Is there a gap in a qubit chain with the moves 0011 ↔ 0110 and 1101 ↔ 1110?

Each site of an infinite chain has the states |0⟩, |1⟩, and H = Σhᵢ, where hᵢ acts on 4 consecutive sites as P₁ + P₂ + P₃, with orthogonal projectors on
P₁: |0011⟩ + 2|0110⟩
P₂: 2|1101⟩ − 3|1110⟩
P₃: |1111⟩
Bound Δ, the infimum of the positive spectrum over all finite defects and domain walls between zero-energy states.

All bounds are rounded outwards (lower ones down, upper ones up). The percentage width comes from the printed bounds, as does the percentage after “at least”, which is rounded down.

The moves conserve the count N(1). Up to period 3, the repeating patterns on which no term acts are 0, 01 and 001.

Upper bounds. H maps a finite defect in such patterns only to other shapes and positions of it, and any positive level among these is at least Δ (z is the Bloch phase per step, tried at ±1). A search of hundreds of defects for low levels gave these examples:
- …000 11 000… only hops, in steps of 1. On it 5H = 5 + 2z + 2z⁻¹. At z = −1 this is 1/5.
- …000 111 000… reaches more than 1000 shapes. Keeping 3, 10, 40, 200, 1000 of them, always adding the narrowest neighbour (widths up to 5, 12, 42, 202, 1002), and minimizing ⟨H²⟩/⟨H⟩, which ignores zero modes, gives Δ ≤ 0.222, 0.109713, 0.109614, 0.109614, 0.109614, the last at z = −1.

On 5 sites, h₁+h₂ splits the strings on which it acts into connected classes:
00011 00110 01100: [[1,2,0], [2,5,2], [0,2,4]]/5, eigenvalues 0, 3/5, 7/5
00111 01101 01110: [[13,26,0], [26,72,−30], [0,−30,45]]/65, characteristic polynomial x(65x² − 130x + 49), eigenvalues 0, (65 − 4√65)/65, (65 + 4√65)/65
01111: 1
10011 10110 (and 1 more with this spectrum): [[1,2], [2,4]]/5, eigenvalues 0, 1
11011 11101 11110: [[4,−6,0], [−6,13,−6], [0,−6,22]]/13, characteristic polynomial (x − 1)(169x² − 338x + 16), eigenvalues (13 − 3√17)/13, 1, (13 + 3√17)/13
11111: 2

On 7 sites, h₁+h₂+h₃+h₄ has these lowest classes:
0000011 0000110 0001100 0011000 0110000: [[1,2,0,0,0], [2,5,2,0,0], [0,2,5,2,0], [0,0,2,5,2], [0,0,0,2,4]]/5, characteristic polynomial x(25x² − 40x + 11)(25x² − 60x + 31), eigenvalues 0, (4 − √5)/5, (6 − √5)/5, (4 + √5)/5, (6 + √5)/5
the 10 strings connected to 0000111: eigenvalues 0, 0.202, 0.390, 0.456, 0.726, …
the 10 strings connected to 0001111: eigenvalues 0.267, 0.464, 0.591, 0.875, …
1000111 1001101 1001110 1011001 1011010 1011100: [[13,26,0,0,0,0], [26,85,−30,26,0,0], [0,−30,58,0,26,0], [0,26,0,52,0,0], [0,0,26,0,72,−30], [0,0,0,0,−30,45]]/65, eigenvalues 0, 0.283, 0.571, 0.808, 1.48, …
1100011 1100110 1101100 1110100 1111000: [[13,26,0,0,0], [26,65,26,0,0], [0,26,72,−30,0], [0,0,−30,65,−30], [0,0,0,−30,110]]/65, characteristic polynomial (x − 1)(4225x⁴ − 16900x³ + 19809x² − 5818x + 16), eigenvalues 0.00278, 0.437, 1, 1.56, …
the 10 strings connected to 1100111: eigenvalues 0.0109, 0.0354, 0.508, 0.731, …

Lower bounds. Let εₘ be the least nonzero level of m consecutive terms with open ends. Terms more than 3 apart commute, so their products are ≥ 0, and ‖h‖ ≤ 1. Squaring the block and adding its translates, as Knabe did, then gives Δ ≥ (mεₘ − 3²)/(m − 3), which no length below makes positive. More flexibly, a semidefinite program makes Σᵢⱼhᵢhⱼ/(m − |i − j|) − γΣhᵢ/m + Y⊗1 − 1⊗Y ≥ 0 on the block, where Y acts on the excited states of m − 1 terms, within each class of strings that they connect. Over all translates Y cancels and only distant products are missing, so H² ≥ γH and Δ ≥ γ.
m | largest matrix | εₘ ≥ | in the class of | unknowns in Y | γ | seconds
4 | 10 | 0.00277 | 1100011 | 63 | fails (≈ −0.68) | 0.07
5 | 20 | 0.000683 | 11000011 | 256 | 0.109613 | 0.3
6 | 35 | 0.000169 | 110000011 | – | not run | 0.04
7 | 70 | 0.00004 | 1100000011 | – | not run | 0.1
8 | 126 | 0.00001 | 11000000011 | – | not run | 0.2
9 | 252 | 0.000002 | 110000000011 | – | not run | 0.4

What mattered at m = 5. Each version of that inequality is limited by a worst block state (uncertified), whose products at distance 0, 1, … add up to about the best γ, in units of its energy. With Y = 0 it has 37, 10, 1, 51, 1% of its energy on successive terms, whereas Y forces equal shares.
version | % of its energy in the leading parts of h | products by distance | γ
Y = 0 | P₂: 52, P₁: 44, P₃: 4 | 1.000, −0.034, −0.313, −1.874, 0.033 | none
no products beyond distance 3 | P₁: 56, P₂: 41, P₃: 3 | 1.000, −0.545, −0.283, −0.066 | 0.1060
full | P₁: 58, P₂: 42 | 1.000, −0.608, −0.282, ≈0, ≈0 | 0.109613

So 0.109613 ≤ Δ ≤ 0.109614, a width of under 0.001% of the upper bound. The level ε₉ ≤ 0.000003, with 48, 42, 7, 2, 1, <1, ≈0, ≈0, ≈0% of its energy on successive terms, lies at least 99% below Δ: the ends put it inside the bulk gap.